Free energy of a sixteen-vertex model on the square lattice

Each edge of the infinite square lattice is empty (0) or carries a bond (1). A vertex has Boltzmann weight 1 with no bond, one bond, two bonds at a right angle or three bonds; 2 with four bonds; and is otherwise forbidden. Bound κ = lim Z^(1/N), where Z sums these weights on a rectangle of N vertices, with the outgoing edges free. The free energy per vertex is −kT ln κ.

Bounds are rounded outwards (lower ones down, upper ones up), and the gaps between them come from the printed numbers.

Let λₙ and μₙ be the growth factors of Z per row on an open strip and on a cylinder, with rows of n vertices. Building Z column by column instead uses a matrix S that is symmetric, because the weights are mirror symmetric. Rayleigh's principle for S, with half of a strip as trial vector, gives κ^(n−m) ≥ λₙ/λₘ for even m < n, and tr Sⁿ gives κⁿ ≤ μₙ for even n (Calkin–Wilf).

Each growth factor is the top eigenvalue of a transfer matrix T, in which a row stands for the n edges that lead to the next. Rows equivalent under spatial symmetry form one class. Entry (i, j) sums the weights of all rows of class j that can follow one of class i. Rows that are forbidden, or that nothing can follow, are left out.

With no vertices a row is one free edge, so λ₀ = 2.
Strip of 1, on 0, 1: T = [3 4; 4 4], so λ₁ = (7 + √65)/2 ≈ 7.5311.
Strip of 2, on 00, 01, 11: T = [5 12 8; 6 13 8; 8 16 10] has the characteristic factor x³ − 28x² − 19x + 6, so λ₂ ≈ 28.656.
Cylinder of 2, joined both ways round, on 00, 01, 11: T = [3 6 4; 3 6 4; 4 8 6] has the characteristic factor x² − 15x + 6, so μ₂ = (15 + √201)/2 ≈ 14.589.
Strip of 3, on 000, 001, 010, 011, 101, 111: T = [8 20 9 24 12 16; 10 21 12 28 10 16; 9 24 6 20 16 16; 12 28 10 29 16 20; 12 20 16 32 7 16; 16 32 16 40 16 24] maps (15, 16, 15, 19, 17, 24) to (1619, 1752, 1645, 2081, 1851, 2600), so 1619/15 ≤ λ₃ ≤ 1645/15. Numerically, λ₃ ≈ 109.05.
Cylinder of 3, on 000, 001, 011, 111: T = [4 15 18 8; 5 16 18 8; 6 18 21 10; 8 24 30 14] maps (32, 33, 39, 54) to (1757, 1822, 2145, 2974), so 1757/32 ≤ μ₃ ≤ 1822/33. Numerically, μ₃ ≈ 55.069.
Strip of 4, on 0000, 0001, 0010, 0011, 0101, 0110, 0111, 1001, 1011, 1111: T = [13 32 30 40 36 18 48 20 48 32; 16 34 38 44 39 24 56 18 44 32; 15 38 29 42 36 15 44 24 52 32; 20 44 42 55 44 24 62 24 58 40; 18 39 36 44 40 20 52 20 46 32; 18 48 30 48 40 17 52 32 64 40; 24 56 44 62 52 26 71 32 72 48; 20 36 48 48 40 32 64 17 40 32; 24 44 52 58 46 32 72 20 51 40; 32 64 64 80 64 40 96 32 80 58] maps (14, 15, 14, 18, 15, 17, 21, 16, 19, 26) to (5720, 6183, 5865, 7414, 6191, 7005, 8749, 6708, 7843, 10940), so 5720/14 ≤ λ₄ ≤ 10940/26. Numerically, λ₄ ≈ 415.02.
Cylinder of 4, on 0000, 0001, 0011, 0101, 0111, 1111: T = [7 32 40 18 48 16; 8 35 42 18 48 16; 10 42 51 20 58 20; 9 36 40 18 46 16; 12 48 58 23 68 24; 16 64 80 32 96 34] maps (5, 5, 6, 5, 7, 10) to (1021, 1053, 1272, 1037, 1479, 2052), so 1021/5 ≤ μ₄ ≤ 1272/6. Numerically, μ₄ ≈ 209.78.

Each eigenvalue lies between a Rayleigh quotient and the largest ratio (Tv)ᵢ/vᵢ of a positive vector (Collatz–Wielandt), and what follows uses those enclosures unrounded, or the exact values. The table takes the best m, and gives the least gap so far in ln κ over the estimated entropy, Δ ≈ 1.20 per vertex.
n | m | κ ≥ | κ ≤ | gap/Δ | time
1 | 0 | 3.7655 | – | – | <0.01 s
2 | 0 | 3.7852 | 3.8196 | 0.75% | <0.01 s
3 | 2 | 3.8056 | – | 0.31% | <0.01 s
4 | 2 | 3.80565 | 3.80577 | 0.0026% | <0.01 s
5 | 4 | 3.80565 | – | 0.0026% | <0.01 s
6 | 4 | 3.8056588 | 3.8056602 | 3.1×10⁻⁵% | <0.01 s
7 | 6 | 3.8056588 | – | 3.1×10⁻⁵% | <0.01 s
8 | 6 | 3.805658891 | 3.805658910 | 4.2×10⁻⁷% | <0.01 s

Parity matters here: μ₃^(1/3) = 3.8045 is below κ.

Altogether 1.3364891408 ≤ ln κ ≤ 1.3364891459. With all weights raised to the powers 1 ∓ 0.0002, μ₈ gives κ ≤ 3.805557828 and κ ≤ 3.805760017. As ln κ is convex in that power, chords to κ ≥ 3.805658891 bound its slope, the mean log weight per vertex: 0.132781 ≤ ⟨ln w⟩ ≤ 0.132861. So the entropy has 1.203628 ≤ ln κ − ⟨ln w⟩ ≤ 1.203709.